Inner projections for two electrons on a 4-sphere

Two electrons on the surface of a 4-sphere in ℝ⁵ have H = −½(∇₁² + ∇₂²) + V, with V = 1/r along the chord r, for unit radius. For a radius of 1 bohr the energy is E hartree. E is the lowest level of symmetry ³D°, whose states are functions of r times (x₁y₂ − x₂y₁)(z₁ + z₂) + (x₁z₂ − x₂z₁)(y₁ + y₂).

Bounds are rounded outwards (lower ones down, upper ones up). Gaps come from the printed numbers.

Write the state as f(r) times the free state with orbital momenta 1 and 2. On f, H = 7 + K + V, and means ⟨…⟩ have the weight r⁵(4 − r²)³ on [0, 2]. Here Krᵏ = ¼k(k + 12) rᵏ − k(k + 4) rᵏ⁻², so Kr = −5/r + (13/4)r and Kr² = −12 + 7r². Its levels are 0, 7, 16, … ⟨Krᵏ⟩ = 0 and ⟨r⟩ = 1280/1001 give ⟨r⁻¹⟩ = 64/77, ⟨r²⟩ = 12/7, ⟨r³⟩ = 1024/429, ⟨r⁴⟩ = 24/7 and ⟨r⁵⟩ = 12288/2431.

Schwarz's inequality gives V ≥ |g⟩⟨g|/⟨g²/V⟩ for any g. Choosing g = (K − ε)f makes this weaker repulsion solvable: it lifts as many of K's levels above ε as the quadratic form G = ⟨fg⟩ + ⟨g²/V⟩ has negative directions. Try f = 1 + (1/5)r, with Kf = −1/r + (13/20)r and 1/V = r:
⟨f²⟩ = ⟨1 + (2/5)r + (1/25)r²⟩ = 1 + 512/1001 + 12/175 = 39541/25025
⟨f Kf⟩ = ⟨−1/r − 1/5 + (13/20)r + (13/100)r²⟩ = −64/77 − 1/5 + 64/77 + 39/175 = 4/175
⟨rf²⟩ = ⟨r + (2/5)r² + (1/25)r³⟩ = 1280/1001 + 24/35 + 1024/10725 = 11896/5775
⟨rf Kf⟩ = ⟨−1 − (1/5)r + (13/20)r² + (13/100)r³⟩ = −1 − 256/1001 + 39/35 + 256/825 = 12676/75075
⟨r(Kf)²⟩ = ⟨1/r − (13/10)r + (169/400)r³⟩ = 64/77 − 128/77 + 832/825 = 1024/5775.
So G ≈ 0.20017 − 1.9177ε + 2.0599ε², negative from 0.120 to 0.811. Hence E − 7 ≥ 0.811. This f has the exact cusp, so (K + V)f = 1/5 + (13/20)r, with mean 0.82603 and variance 0.0118. Temple's bound with the free level 7 is 0.824.

At ε = 0.824, one level must be lifted:
f = 1 + 0.17r − 0.018r²
g = −0.85/r − 0.608 + 0.41242r − 0.111168r²
⟨fg⟩ ≈ ⟨−0.85/r − 0.7525 + 0.32436r − 0.0301126r² − 0.0263221r³ + 0.00200102r⁴⟩ ≈ −1.15182
⟨g²/V⟩ ≈ ⟨0.7225/r + 1.0336 − 0.33145r − 0.312517r² + 0.305271r³ − 0.0916958r⁴ + 0.0123583r⁵⟩ ≈ 1.15129.
G ≈ −0.00053 < 0, so E − 7 ≥ 0.824. Bazley's projection on 1, 2, 4, 8 and 16 of K's eigenfunctions gives 0.782, 0.8162, 0.8233, 0.824308 and 0.8243874.

Building f from the first n of 1, r, r², …, with Rayleigh–Ritz in the same, encloses E − 7. Gaps are relative to V's shift of this level, about 0.824.
n | lower | upper | gap | time
2 | 0.82372 | 0.82444 | 0.087% | 8 ms
3 | 0.824375 | 0.824393 | 0.0022% | 10 ms
4 | 0.82439176 | 0.82439231 | 6.7×10⁻⁵% | 10 ms
6 | 0.82439228510 | 0.82439228577 | 8.1×10⁻⁸% | 20 ms
So 7.82439228510 ≤ E ≤ 7.82439228577.